First hole band in a continuum model of twisted bilayer MoS₂ at 3.7°, with a 10 meV bias

Take a moiré period of 4.9 nm and a mass of 0.55 mₑ, rounded so that a wave p = (h, j), in reciprocal vectors 60° apart, costs 152|p|² = 152(h² + hj + j²) meV. Summing over g = (1, 0), (−1, 1), (0, −1), and with illustrative couplings, one valley's holes see −42 Σ cos(g·r + 128°) + 5 in layer 1 and −42 Σ cos(g·r − 128°) − 5 in layer 2. Tunnelling out of layer 2 multiplies by −9 Σ exp(iq·r), over q = (−1/3, −1/3), (2/3, −1/3), (−1/3, 2/3). Bloch vector k has p = k + G + K in layer 1 and k + G − K in layer 2, with K = (1/3, 1/3). G is any reciprocal vector. With bands E₁(k) ≤ E₂(k) ≤ …, bound the first one's width W and the gap Δ = min E₂ − max E₁, and test whether the band is topological.

Bounds not marked as approximate are rounded outwards (lower ones down, upper ones up), scaled squared distances up and margins down. Percentages and bounds on W and Δ come from the printed numbers.

The potential is at least −129.8 and the tunnelling at most 27 in norm, so H ≥ 152|p|² − 156.8. Using that on the waves beyond a cutoff, in the Schur complement, gives a lower matrix to set against Ritz's. At Γ and ±K, combine each wave with its turns by 120°, which takes (1, 0) to (−1, 1), and by 240°, weighted by 1, ωᵐ and ω²ᵐ, with ω = exp(2πi/3). H conserves this rotation index m, and the waves with |p|² ≤ 1/3 give these small matrices:

k | m | layer: diagonal entry | size of coupling | lowest level ≤ | with more waves
Γ | 0 | 1: 152/3 + 5 − 42 cos 128° ≈ 81.52; 2: 152/3 − 5 − 42 cos 128° ≈ 71.52 | 18 | 57.9 | [52.1, 52.2]
Γ | 1 | 1: 152/3 + 5 − 42 cos 248° ≈ 71.40; 2: 152/3 − 5 − 42 cos 248° ≈ 61.40 | 9 | 56.2 | [48.5, 48.6]
Γ | 2 | 1: 152/3 + 5 − 42 cos 8° ≈ 14.08; 2: 152/3 − 5 − 42 cos 8° ≈ 4.08 | 9 | −1.2 | [−10.8, −10.7]
K | 0 | 1: 152/3 + 5 − 42 cos 128° ≈ 81.52; 2: −5 | 9√3 | −7.7 | [−27.1, −27.0]
K | 1 | 1: 152/3 + 5 − 42 cos 8° ≈ 14.08 | – | 14.1 | [1.0, 1.1]
K | 2 | 1: 152/3 + 5 − 42 cos 248° ≈ 71.4001 | – | 71.5 | [63.4, 63.5]
−K | 0 | 1: 5; 2: 152/3 − 5 − 42 cos 128° ≈ 71.52 | 9√3 | 1.6 | [−17.5, −17.4]
−K | 1 | 2: 152/3 − 5 − 42 cos 8° ≈ 4.08 | – | 4.1 | [−8.9, −8.8]
−K | 2 | 2: 152/3 − 5 − 42 cos 248° ≈ 61.4001 | – | 61.5 | [53.9, 54.0]

In the whole zone |k| ≤ 1/√3, and one lower matrix serves for all levels below 5 if the omitted waves lie higher:

waves | omitted waves at least | upper − lower for E₁ and E₂ at the corners
24 | 152(√(13/3) − 1/√3)² − 156.8 ≈ 187 | up to about 2.3
42 | 152(√(19/3) − 1/√3)² − 156.8 ≈ 415 | up to about 0.074
72 | 152(√(31/3) − 1/√3)² − 156.8 ≈ 900 | up to about 0.00039

The rotations and a mirror with complex conjugation leave 1/6 of the zone, a triangle with corners Γ = (0, 0), K′ = (2/3, −1/3) and K = (1/3, 1/3) (K′ is equivalent to −K). Cut it into cells, and let μ ≤ E₁ be the lower matrix's least eigenvalue. For any point c, μ − 152|k − c|² is concave in k, so its least value at the corners bounds the whole cell. With rounded entries, four triangles give E₁ ≥ −31.3:

corners | μ there | c | 152 × squared distance to c | least difference
Γ, (1/3, −1/6), (1/6, 1/6) | −10.8, −13.7, −19.4 | (0.2, 0.07) | 9.0, 6.5, 1.1 | −20.5
(1/6, 1/6), (1/3, −1/6), K | −19.4, −13.7, −27.1 | (0.33, 0.17) | 4.2, 17.1, 4.2 | −31.3
(1/3, −1/6), (1/2, 0), K | −13.7, −19.6, −27.1 | (0.33, 0.17) | 17.1, 4.4, 4.2 | −31.3
(1/3, −1/6), K′, (1/2, 0) | −13.7, −17.5, −19.6 | (0.55, −0.14) | 8.2, 4.4, 2.3 | −21.9

From above, freeze each cell's lowest state at its centre. Its energy is convex in k, so the corners prove E₁ ≤ −0.8:

corners | frozen state's energy there
Γ, (1/3, −1/6), (1/6, 1/6) | −4.6, −8.8, −13.1
(1/6, 1/6), (1/3, −1/6), K | −18.6, −0.8, −22.0
(1/3, −1/6), (1/2, 0), K | −1.0, −18.8, −21.9
(1/3, −1/6), K′, (1/2, 0) | −9.6, −13.2, −11.3

E₂ is bounded from below like E₁, after adding to the lower matrix a large multiple of the projector on the centre's lowest state, which has rank one. Conversely, E₁ ≤ −27.092 at K, E₁ ≥ −10.716 at Γ and E₂ ≤ −10.955 at (9/16, −1/8), found by the bisection below, so Δ ≤ −0.239 and W ≥ 16.376. The slack is the distance to that, as a share of it. Now bisect the worst cell repeatedly, each half keeping its parent's bound if that is better. Here the corner values and distances aren't rounded.

triangles, at most | min E₁ ≥ | max E₁ ≤ | min E₂ ≥ | W ≤ | slack | time
4 | −31.1 | −0.8 | −15.8 | 30.3 | 85% | 0.1 s
16 | −27.2 | −9.6 | −11.3 | 17.6 | 7.5% | 0.6 s
64 | −27.108 | −10.715 | −10.959 | 16.393 | 0.10% | 1.8 s

So 16.376 ≤ W ≤ 16.393 and −0.244 ≤ Δ ≤ −0.239 meV. The bands overlap in energy, so these bounds don't show that band 1 is separate, or decide its Chern number.

As the bias (half of which is added to layer 1, and half taken from the last layer) varies from its 10 meV, these are the lowest state's m and the least margin by which it lies below the next:

bias | Γ | K | −K
0 | 2, by 9.9 | 0, by 18 | 0, by 18
5 | 2, by 11 | 0, by 23 | 0, by 13
15 | 2, by 17 | 0, by 33 | 0, by 3.7
40 | 2, by 41 | 0, by 57 | 1, by 20
80 | 2, by 63 | 0, by 97 | 1, by 54

So bands 1 and 2 touch at −K between 15 and 40.